Bounding an observable with 2-RDM conditions: 8 electrons in 7 orbitals of the molecule C#CNCC

The molecule C₄H₇N (SMILES C#CNCC, with its heavy atoms numbered from the left). Bond lengths in Å: C1–C2 1.20; N–C4 1.45. We keep 8 electrons in 7 localized RHF/6-31G orbitals, and freeze the other 30. Filled in the mean field: 1 = σ(C1–C2), 2 = σ(N–C4), 3 = sp(N), 4 = π(C1–C2). Empty: 5 = π*(C1–C2), 6 = σ*(N–C4), 7 = σ*(C1–C2).

H = Σ h_pq E_pq + ½ Σ (pq|rs)(E_pq E_rs − δ_qr E_ps), where E_pq = a_p†a_q + b_p†b_q, and a and b annihilate up and down electrons. Our bounds are for this finite model, defined by these rounded integrals, with h_pq = h_qp, (pq|rs) = (qp|rs) = (rs|pq) and all others zero. Repulsion integrals under 6 were replaced by their mean field. All energies are in millihartree.
h11 = −3759, h22 = −3542, h33 = −3204, h44 = −2880, h55 = −2577, h66 = −2395, h77 = −2102, h12 = 7, h13 = 5, h14 = 15, h16 = −8, h17 = 138, h23 = −72, h24 = 70, h25 = 34, h26 = −420, h27 = 21, h34 = −1, h36 = −51, h37 = 8, h45 = 269, h46 = 6, h56 = 7, h67 = −4
(11|11) = 759, (11|22) = 232, (11|33) = 264, (11|44) = 540, (11|55) = 538, (11|66) = 219, (11|77) = 727, (22|22) = 740, (22|33) = 528, (22|44) = 237, (22|55) = 249, (22|66) = 664, (22|77) = 240, (33|33) = 666, (33|44) = 263, (33|55) = 276, (33|66) = 487, (33|77) = 274, (44|44) = 479, (44|55) = 487, (44|66) = 223, (44|77) = 542, (55|55) = 520, (55|66) = 234, (55|77) = 565, (66|66) = 659, (66|77) = 225, (77|77) = 750
(14|14) = 80, (15|15) = 31, (17|17) = 137, (23|23) = 42, (25|25) = 8, (26|26) = 167, (36|36) = 25, (45|45) = 139, (47|47) = 33, (57|57) = 50
(11|12) = 8, (11|16) = 8, (11|23) = −7, (11|25) = 21, (11|26) = 28, (11|45) = −8, (11|46) = 20, (22|12) = −7, (22|14) = −7, (22|17) = −28, (22|23) = 10, (22|25) = −49, (22|26) = 61, (22|27) = −9, (22|36) = 22, (22|45) = −57, (22|46) = −20, (22|56) = −20, (33|17) = −33, (33|23) = 33, (33|24) = −9, (33|25) = −26, (33|26) = 136, (33|27) = −6, (33|36) = 17, (33|37) = −8, (33|45) = −63, (33|46) = −11, (33|56) = −24, (44|17) = −7, (44|23) = −7, (44|25) = 19, (44|26) = 28, (44|45) = −12, (44|46) = 14, (55|23) = −7, (55|25) = 19, (55|26) = 34, (55|46) = 14, (66|14) = −6, (66|17) = −25, (66|23) = 7, (66|25) = −43, (66|26) = 12, (66|27) = −8, (66|36) = 19, (66|45) = −51, (66|46) = −21, (66|56) = −15, (77|12) = 7, (77|16) = 8, (77|23) = −8, (77|25) = 22, (77|26) = 32, (77|46) = 19
(14|16) = 6, (14|57) = 58, (15|47) = 31, (17|24) = 8, (17|26) = −7, (17|45) = 105, (17|56) = 7, (23|26) = 9, (23|36) = 27, (24|26) = −9, (24|45) = 12, (25|26) = −7, (26|45) = −12, (26|56) = −19, (45|56) = 9

We want two-sided bounds on A = E52², twice the amplitude for moving a pair from σ(N–C4) to π*(C1–C2), in the lowest singlet. Which conditions matter for it? The variational 2-RDM (two-electron reduced density matrix) lower bound, or bootstrap, is a semidefinite program. Its unknowns are the one- and two-body moments (expectation values), and it minimizes ⟨H⟩ under conditions that the true state meets. The moments that it finds, the minimizer, need not be those of any state. They can be taken real, and averaged over spin rotations. We start with the sum rules ⟨N⟩ = 8, ⟨E_pq N⟩ = 8⟨E_pq⟩ and ⟨S²⟩ = 0, and with ⟨O†O⟩ ≥ 0 for every O that removes two electrons (the P condition), adds two (Q) or moves one (G). To bound A, we minimize ⟨A⟩ or ⟨−A⟩ instead, with the ceiling ⟨H⟩ ≤ −16169.13, which is just above the energy of multireference CISD (up to two electrons moved from 2222000 or 2220200). We build several such CI states with the help of the exact eigenvector, and pick one with a small error. At each step we try further conditions, going on to larger ones, up to a limit, if none gains much. We shortlist them by their results, and from that list keep the cheapest that narrows the range at least two thirds as much as the best. Tables also give the gain in the energy bound.

For orbital 1, say, α1 = a1†a1, β1 = b1†b1, α1′ = 1 − α1, n1 = E11, m1 = 2 − n1, S1 is its spin, and s1 projects on single occupation. A configuration lists the number of electrons in each orbital. We compare with a trial state, here the lowest singlet eigenvector, at −16169.367. Its main configurations, with their weights rounded down, are 2222000 96.2%, 2220200 2.3%, 2022020 0.67%, 1221101 0.49%, 0222002 0.13%. Numbers are computed in floating point unless they are called proved. Proved bounds are rounded outwards. Unproved energies and gains can be off by 1 in their last digit, as we round them so that they add up. Working uses the printed numbers, an expectation value given without working uses the unrounded moments, and a 0 may be a small number rounded.

The trial state has ⟨A⟩ = −0.0056. Adding λA to H, made Hermitian, would change its energy by λ⟨A⟩ − ½χλ² to second order, with χ = 0.716 per hartree. So actual states with a small extra energy g can shift ⟨A⟩ by about √(2χg). P, Q and G bound the energy by −16170.605, which is g = 1.475 below the ceiling, and that suggests a range of ±0.0460. Diagonalizing H + λA for all λ shows that actual singlet states within that g shift it by −0.0460 and +0.0460 at most.

Step 1. The range is −0.0792 to 0.0601, a width of 0.1393. We always look at the end that is further from the trial state's value. Here that is the lower end, the minimizer of ⟨A⟩. We show a few of the moments, rounded, in units of 10⁻⁴. We mostly pick ones that differ a lot from the trial state's, or that A or a test below depends on.
moment | meaning | trial state | minimizer
m1n5 | holes in σ(C1–C2) times electrons in π*(C1–C2) | 59 | 89
m2n5 | holes in σ(N–C4) times electrons in π*(C1–C2) | 11 | 180
n5n6 | electrons in π*(C1–C2) times electrons in σ*(N–C4) | 11 | 182
S1·S5 | spin correlation of σ(C1–C2) and π*(C1–C2) | 12 | 20
S5·S7 | spin correlation of π*(C1–C2) and σ*(C1–C2) | −24 | −37
E52² | a pair from σ(N–C4) to π*(C1–C2) | −56 | −792
E51E74 | electrons from σ(C1–C2) to π*(C1–C2) and from π(C1–C2) to σ*(C1–C2) | 27 | −123
Against the trial state, the minimizer changes the terms of H that move no electrons by +5.09. Among the others, it saves most on moving two electrons from σ(C1–C2) and π(C1–C2) to π*(C1–C2) and σ*(C1–C2) (−1.84), then two electrons from σ(N–C4) and π(C1–C2) to π*(C1–C2) and σ*(N–C4) (−0.76), then a pair from σ(N–C4) to π*(C1–C2) (−0.59).
With K = n5 + n6 + n7 electrons excited, ⟨K(K − 1)⟩/⟨K⟩ would be 1 for double excitations alone. It is 1.03 in the trial state and 1.63 in the minimizer, whose excitations come in larger bunches.

To find the numbered tests, we scan thousands of simple inequalities at the minimizer, and pick a few that it breaks, favouring short ones with a large estimated gain.

(1) W = 3 S5·S7 + 2 S1·S7 vanishes unless σ*(C1–C2) has an unpaired electron. If only orbital 5 has one too, W ≥ −9/4, and if only 1 has, W ≥ −3/2. If both have, W is 5/4 in the quartet and −5/4 ± ½√7 in the doublets. So, rounding down, W ≥ −(21/8) s7.
⟨(21/8) s7 + 3 S5·S7 + 2 S1·S7⟩ = (21/8)(47) + 3(−37) + 2(−25) ≈ −38, which is impossible. The trial state gives 7.4.

(2) X = α5 + α7 − α1′ takes integer values, so X(X − 1) ≥ 0.
⟨½X(X − 1)⟩ = ⟨α1′ − α1′α5 − α1′α7 + α5α7⟩ = 45 − 16 − 40 + 7 = −4, which is impossible. The trial state gives 0.

(3) The spin of π*(C1–C2) can couple to σ(C1–C2) only while that holds one electron, and S1·S5 is −¾ in a singlet and ¼ in a triplet. So S1·S5 ≤ ¼ s1.
⟨¼ s1 − S1·S5⟩ = ¼(46) − 20 = −8.5, which is impossible. The trial state gives 0.1.

Erdahl's T2 condition is ⟨O†O + OO†⟩ ≥ 0 for any sum O of products of a creator followed by two annihilators. The three-body terms cancel. T2′ extends T2 by letting each of its two squares add its own single annihilators, on any of the same orbitals, to O. Three sets in braces give the orbitals for each of O's three factors. We can ask that a few orbitals have a positive reduced density matrix, with only the electron numbers and spins that the other orbitals can complete. Its higher moments are new unknowns, shared with any other condition on those orbitals. The Brillouin conditions are ⟨[H, E_pq]⟩ = 0, which holds in any eigenstate.
A condition's cost is its number of Lagrange multipliers: one for an equation or inequality, and r(r + 1)/2 for each spin block with r rows, which makes 3724 for P, Q and G.
To search for good orbitals for a type of condition, we estimate the gains of many choices for the end that we look at, solve with up to three of the most promising, and list the best for that end. Other candidates may just take the orbitals of a numbered test. In all we solve with 12 conditions, and list 10.
condition | cost | energy gain | least ⟨A⟩ | greatest ⟨A⟩ | width
(1) alone | 1 | 0.105 | −0.0757 | 0.0569 | 0.1326
(2) alone | 1 | 0.013 | −0.0777 | 0.0592 | 0.1369
density matrix of {1,5} | 15 | 0.033 | −0.0784 | 0.0594 | 0.1378
Brillouin conditions | 21 | 0.000 | −0.0791 | 0.0600 | 0.1391
(2) for every choice of orbitals | 35 | 0.202 | −0.0714 | 0.0534 | 0.1248
(3) for every choice of orbitals | 42 | 0.170 | −0.0758 | 0.0564 | 0.1322
density matrix of {2,5,6} | 105 | 0.082 | −0.0616 | 0.0474 | 0.1090
density matrix of {1,5,7} | 105 | 0.489 | −0.0670 | 0.0477 | 0.1147
T2′ on {2,5}†{6}{2,5} | 115 | 0.043 | −0.0713 | 0.0547 | 0.1260
density matrices of {1,5,7}, {2,4,5}, {2,5,6} and {4,6,7} | 420 | 0.583 | −0.0531 | 0.0384 | 0.0915
The Brillouin conditions close 0% of the energy gap, and under 1% of the range. We keep the density matrices of {1,5,7}, {2,4,5}, {2,5,6} and {4,6,7}.

Step 2. We look at the lower end, the minimizer of ⟨A⟩. The unit is now 10⁻⁵.
moment | meaning | trial state | minimizer
m1n7 | holes in σ(C1–C2) times electrons in σ*(C1–C2) | 1068 | 1170
m4n5 | holes in π(C1–C2) times electrons in π*(C1–C2) | 10070 | 10517
n6n7 | electrons in σ*(N–C4) times electrons in σ*(C1–C2) | 14 | 673
E52² | a pair from σ(N–C4) to π*(C1–C2) | −556 | −5309
E54² | a pair from π(C1–C2) to π*(C1–C2) | −30378 | −30955
⟨K(K − 1)⟩/⟨K⟩ is 1.26, against 1.03 in the trial state.

(4) This tests the amplitude for moving two electrons from π(C1–C2) and π*(C1–C2) to σ(C1–C2) and σ*(C1–C2) with the T2 operators u = b5†a1a7 and v = b1†a1a4, writing (u,v) for ⟨u†v + vu†⟩.
(u,u) = ⟨α1β5′α7 + α1′β5α7′⟩ = ⟨α7 + α1′β5 − α1′α7 − β5α7⟩ = 428 + 201 − 379 − 222 = 28
(v,v) = ⟨α1β1′α4 + α1′β1α4′⟩ = ⟨β1′ − α1′β1′ + α1′α4′ − β1′α4′⟩ = 427 − 186 + 82 − 227 = 96
(u,v) = ⟨−a7†b1†b5a4⟩ = 81
For O = 2u − v, (O,O) = 4(28) + 96 − 4(81) = −116, which is impossible. The trial state gives 3.

(5) X = α5 + α7 + β7 − α1′ − α4′ takes integer values, so X(X − 1) ≥ 0.
⟨½X(X − 1)⟩ = ⟨α1′ + α4′ + α1′α4′ − α1′α5 − α1′α7 − α1′β7 − α4′α5 − α4′α7 − α4′β7 + α5α7 + α5β7 + α7β7⟩ = 427 + 2755 + 82 − 121 − 379 − 206 − 2708 − 144 − 222 + 73 + 222 + 186 = −35, which is impossible. The trial state gives 9.8.

T1 is like T2, but for products of three annihilators. Braces limit O to some orbitals. A triangle inequality says that the probabilities of an occupation pattern on three spin orbitals and of its opposite have a nonnegative sum. The stability condition is ⟨[O†, [H, O]]⟩ ≥ 0 for every combination O of the E_pq, which keeps N and S and so can't lower the energy.
We solve with 16 conditions, and list 10.
condition | cost | energy gain | least ⟨A⟩ | greatest ⟨A⟩ | width
(5) alone | 1 | 0.000 | −0.0517 | 0.0380 | 0.0897
Brillouin conditions | 21 | 0.001 | −0.0520 | 0.0381 | 0.0901
T2 on {1,5}†{1}{4,7} | 46 | 0.045 | −0.0506 | 0.0363 | 0.0869
T2′ on {5,7}†{7}{1,4} | 146 | 0.096 | −0.0501 | 0.0355 | 0.0856
density matrices of {1,5,6}, {2,3,6}, {2,6,7} and {4,5,6} | 420 | 0.096 | −0.0441 | 0.0313 | 0.0754
all triangle inequalities | 728 | 0.000 | −0.0516 | 0.0380 | 0.0896
T1 on {1,4,5,6,7} | 875 | 0.263 | −0.0427 | 0.0293 | 0.0720
density matrix of {1,4,5,7} | 902 | 0.264 | −0.0439 | 0.0306 | 0.0745
T2 on {1,4,5,6,7}†{1,4}{5,7} | 1030 | 0.186 | −0.0487 | 0.0338 | 0.0825
stability condition | 1225 | 0.000 | −0.0531 | 0.0351 | 0.0882
We keep the density matrices of {1,5,6}, {2,3,6}, {2,6,7} and {4,5,6}.

Step 3. We look at the lower end, the minimizer of ⟨A⟩.
moment | meaning | trial state | minimizer
m1n7 | holes in σ(C1–C2) times electrons in σ*(C1–C2) | 1068 | 1150
m2n5 | holes in σ(N–C4) times electrons in π*(C1–C2) | 105 | 367
m4n7 | holes in π(C1–C2) times electrons in σ*(C1–C2) | 585 | 687
E52² | a pair from σ(N–C4) to π*(C1–C2) | −556 | −4410
E54² | a pair from π(C1–C2) to π*(C1–C2) | −30378 | −30867

(6) This tests the amplitude for moving two electrons from π(C1–C2) and π*(C1–C2) to σ(C1–C2) and σ*(C1–C2) with the T1 operators u = a1a7b7 and v = a4b5a7.
(u,u) = ⟨α1α7β7 + α1′α7′β7′⟩ = ⟨α1′ − α1′α7 − α1′β7 + α7β7⟩ = 424 − 374 − 200 + 182 = 32
(v,v) = ⟨α4β5α7 + α4′β5′α7′⟩ = ⟨α4′ − α4′β5 − α4′α7 + β5α7⟩ = 2741 − 2516 − 132 + 214 = 307
(u,v) = ⟨−a1†b7†b5a4⟩ = 126
For O = 3u − v, (O,O) = 9(32) + 307 − 6(126) = −161, which is impossible. The trial state gives 20.8.

(7) X = α1′ + α4′ − α7 takes integer values, so X(X − 1) ≥ 0.
⟨½X(X − 1)⟩ = ⟨α7 + α1′α4′ − α1′α7 − α4′α7⟩ = −5, which is impossible. The trial state gives 0.

Doublet or quartet limits O to that spin. Three-positivity is ⟨O†O⟩ ≥ 0 for every O with terms of degree one and three, with the three-body moments as new unknowns.
We solve with 23 conditions, and list 10. From a long list like this one we also drop some at random, but never the best of all for that end.
condition | cost | energy gain | least ⟨A⟩ | greatest ⟨A⟩ | width
(7) alone | 1 | 0.000 | −0.0440 | 0.0312 | 0.0752
(6) alone | 1 | 0.076 | −0.0417 | 0.0291 | 0.0708
Brillouin conditions | 21 | 0.002 | −0.0436 | 0.0311 | 0.0747
density matrix of {1,4,7} | 105 | 0.021 | −0.0428 | 0.0304 | 0.0732
T1 on {1,4,5,7} | 220 | 0.168 | −0.0397 | 0.0272 | 0.0669
three-positivity on {1,4,7} | 1094 | 0.020 | −0.0429 | 0.0305 | 0.0734
quartet T2 on {1,2,4,5,6,7}†{1,5,6,7}{4,5,6,7} | 1830 | 0.248 | −0.0368 | 0.0248 | 0.0616
T1 on {4,5,7}{1,2,4,6,7}{1,2,5,6,7} | 2143 | 0.285 | −0.0343 | 0.0226 | 0.0569
T1 on {1,2,4,5,6,7} | 2695 | 0.291 | −0.0337 | 0.0221 | 0.0558
T2′ on {1,4,5,6,7}†{1,4,5}{4,5,7} | 3705 | 0.232 | −0.0371 | 0.0249 | 0.0620
We keep quartet T2 on {1,2,4,5,6,7}†{1,5,6,7}{4,5,6,7}.

Step 4. We look at the lower end, the minimizer of ⟨A⟩.
moment | meaning | trial state | minimizer
m1n6 | holes in σ(C1–C2) times electrons in σ*(N–C4) | 14 | 166
m1n7 | holes in σ(C1–C2) times electrons in σ*(C1–C2) | 1068 | 1093
n6n7 | electrons in σ*(N–C4) times electrons in σ*(C1–C2) | 14 | 194
E52² | a pair from σ(N–C4) to π*(C1–C2) | −556 | −3678
E71E54 | electrons from σ(C1–C2) to σ*(C1–C2) and from π(C1–C2) to π*(C1–C2) | −12264 | −12433

(8) This tests the amplitude for moving an electron from π(C1–C2) to π*(C1–C2) with the T1 operators u = a1a4a7 and v = a1a5a7.
(u,u) = ⟨α1α4α7 + α1′α4′α7′⟩ = ⟨α7 + α1′α4′ − α1′α7 − α4′α7⟩ = −2, which is already impossible
(v,v) = ⟨α1α5α7 + α1′α5′α7′⟩ = ⟨α1′ − α1′α5 − α1′α7 + α5α7⟩ = 0
(u,v) = ⟨−a5†a4α1′ + a5†a4α7⟩ = −2
For O = u + v, (O,O) = −2 + 0 + 2(−2) = −6, which is impossible. The trial state gives 0.1.

We solve with 21 conditions, and list 10.
condition | cost | energy gain | least ⟨A⟩ | greatest ⟨A⟩ | width
(8) with any coefficients | 3 | 0.000 | −0.0365 | 0.0245 | 0.0610
Brillouin conditions | 21 | 0.002 | −0.0361 | 0.0246 | 0.0607
density matrix of {1,4,5,7} | 902 | 0.051 | −0.0345 | 0.0226 | 0.0571
density matrix of {2,4,5,6} | 902 | 0.053 | −0.0337 | 0.0221 | 0.0558
T1 on {1,2,4,5,6,7} | 2695 | 0.048 | −0.0334 | 0.0218 | 0.0552
T2′ on {2,4,5,6} | 2928 | 0.032 | −0.0350 | 0.0234 | 0.0584
T2′ on {1,2,4,5}†{4,5,7}{2,5,6,7} | 4944 | 0.084 | −0.0349 | 0.0224 | 0.0573
quartet T2 on {2,4,5,6,7}†{1,3,4,5,6,7}{2,3,4,5,6,7} | 5565 | 0.044 | −0.0346 | 0.0227 | 0.0573
all of T1 | 6958 | 0.072 | −0.0321 | 0.0207 | 0.0528
T2′ on {1,2,3,4,6,7}†{2,5}{3,4,5,6,7} | 9741 | 0.043 | −0.0334 | 0.0219 | 0.0553
We keep T1 on {1,2,4,5,6,7}.

In one more step we solve with 17 conditions, but the one that we would keep narrows the range by only 4%. We stop without it.

For comparison, we add whole conditions to P, Q and G in place of ours.
condition | cost | energy gap | width | width with the Brillouin conditions too
all of T1 | 6958 | 0.266 | 0.0541 | 0.0540
all of T2′ | 74781 | 0.006 | 0.0374 | 0.0374

For the conditions that we kept, the Lagrange multipliers write A and −A as constants plus terms with nonnegative expectation values (sum-of-squares certificates, too long to print). Rounding them and the trial state, checking in exact arithmetic and rounding the result outwards proves −0.0335 ≤ ⟨A⟩ ≤ 0.0219.